Freezing one spin at a time: a lower bound for a seven-site cluster with 10 bonds in the Hubbard model

The seven sites have one orbital each, and the 10 bonds are 1–2–3–4–5–6, 1–4, 1–6, 1–7, 3–5 and 3–6. The Hamiltonian is H = −t Σ hᵢⱼ + U Σ nᵢ↑nᵢ↓, where hᵢⱼ = Σσ (c†ᵢσ cⱼσ + h.c.) hops along a bond. Here t = −1 and U = 2, so energies are in units of |t|.

We bound E₀, the lowest energy of this finite lattice model with four electrons, from below using only 7×7 matrices.

Bounds are rounded outwards (lower ones down, upper ones up), unless marked “about”. Gaps and percentages come from the printed numbers.

The one-electron levels are −2.6143, −1.2884, −0.6136, 0, 0.2810, 1.0975 and 3.1378, so four free electrons close a shell below a gap of 0.6748. Minimizing the one-body part and the interaction separately gives about −7.81. From above, the best determinant found, which breaks spin symmetry with |n↑ − n↓| up to 0.23, gives −6.417 and a Lanczos vector of spin 0 over 441 determinants gives E₀ ≤ −6.669, a correlation energy of 0.252.

Every multiplet has a state with two electrons of each spin. Write H = H↑ + H↓, where H↑ has the up spins' one-body terms and half of the interaction. The down electrons don't move in H↑ (a Falicov–Kimball model), so its minimum is found by freezing them on two sites, raising those by 1, and filling the lowest two levels. H↓ has the same minimum. There are 21 patterns, in 16 symmetry classes, and all were bounded in interval arithmetic in <0.01 s. These are the lowest eight and the highest two. A bond is cut if just one of its ends holds a frozen electron.

frozen on | equivalent patterns | bonds cut | moving electrons there | energy ≥
{4, 7} | 2 | 4 | 0.15 | −3.7001
{2, 7} | 1 | 3 | 0.16 | −3.6810
{1, 7} | 1 | 3 | 0.20 | −3.6428
{2, 4} | 2 | 5 | 0.26 | −3.5488
{4, 6} | 1 | 6 | 0.28 | −3.5467
{3, 7} | 1 | 5 | 0.26 | −3.5465
{1, 4} | 2 | 5 | 0.34 | −3.4812
{1, 2} | 1 | 4 | 0.32 | −3.4761
{1, 5} | 1 | 7 | 0.56 | −3.2103
{3, 5} | 1 | 5 | 0.56 | −3.1130

With {4, 7} frozen, the filled levels are −2.443 and −1.257, and the next is −0.255. Before rounding, the filled levels add up to the table's first energy, so E₀ ≥ 2×(−3.7001) = −7.4002. That closes 36% of the distance from −7.81 to the upper bound and leaves 290% of the correlation energy.

Nothing yet makes the frozen and the moving electrons share one density, as the two spins do at Sᶻ = 0 in any multiplet. Adding Σ wᵢ(nᵢ↑ − nᵢ↓) to H↑ and subtracting it from H↓ leaves H unchanged, and keeps the halves mirror images. A moving electron now pays wᵢ and a frozen one −wᵢ. The table gives mean densities per spin and site for the pattern above, each rounded on its own, and tuned values of w, with w₁ = 0.

equivalent sites | frozen | moving | trial state | w
1 | 0 | 0.31 | 0.30 | 0
2 | 0 | 0.26 | 0.32 | −0.06
3 | 0 | 0.44 | 0.41 | 0.07
4, 6 | 1/2 | 0.20 | 0.23 | −0.1
5 | 0 | 0.56 | 0.44 | 0.1
7 | 1 | 0.03 | 0.08 | −0.24

lowest patterns now | bonds cut | filled levels' sum ≥ | Σw over the pattern | energy ≥
{3, 4} | 5 | −3.4274 | −0.03 | −3.3974
{4, 5} | 4 | −3.3957 | 0 | −3.3957
{2, 5} | 5 | −3.3542 | 0.04 | −3.3942
{1, 3} | 8 | −3.3239 | 0.07 | −3.3939
{2, 3} | 4 | −3.3813 | 0.01 | −3.3913
{1, 2} | 4 | −3.4492 | −0.06 | −3.3892

So E₀ ≥ 2×(−3.3974) = −6.7948, and the gap shrinks by 83%, to 50% of the correlation energy. For other U and electron numbers N the same steps give:

U | N | a lowest pattern at w = 0 | bonds cut | E₀ ≥ | with tuned w | E₀ ≤ (determinant)
−4 | 4 | {3, 5} | 5 | −12.547 | −12.097 | −11.253
0.5 | 4 | {4, 7} | 4 | −7.684 | −7.475 | −7.446
4 | 4 | {4, 7} | 4 | −7.155 | −6.449 | −5.709
8 | 4 | {4, 7} | 4 | −6.886 | −6.181 | −4.839
16 | 4 | {4, 7} | 4 | −6.664 | −5.979 | −4.516
2 | 2 | {5} | 3 | −5.190 | −4.948 | −4.858
2 | 6 | {2, 4, 6} | 8 | −7.652 | −6.976 | −6.300
2 | 8 | {1, 2, 3, 5} | 7 | −5.589 | −5.279 | −4.712
2 | 10 | {1, 3, 4, 5, 7} | 5 | −1.963 | −1.516 | −1.198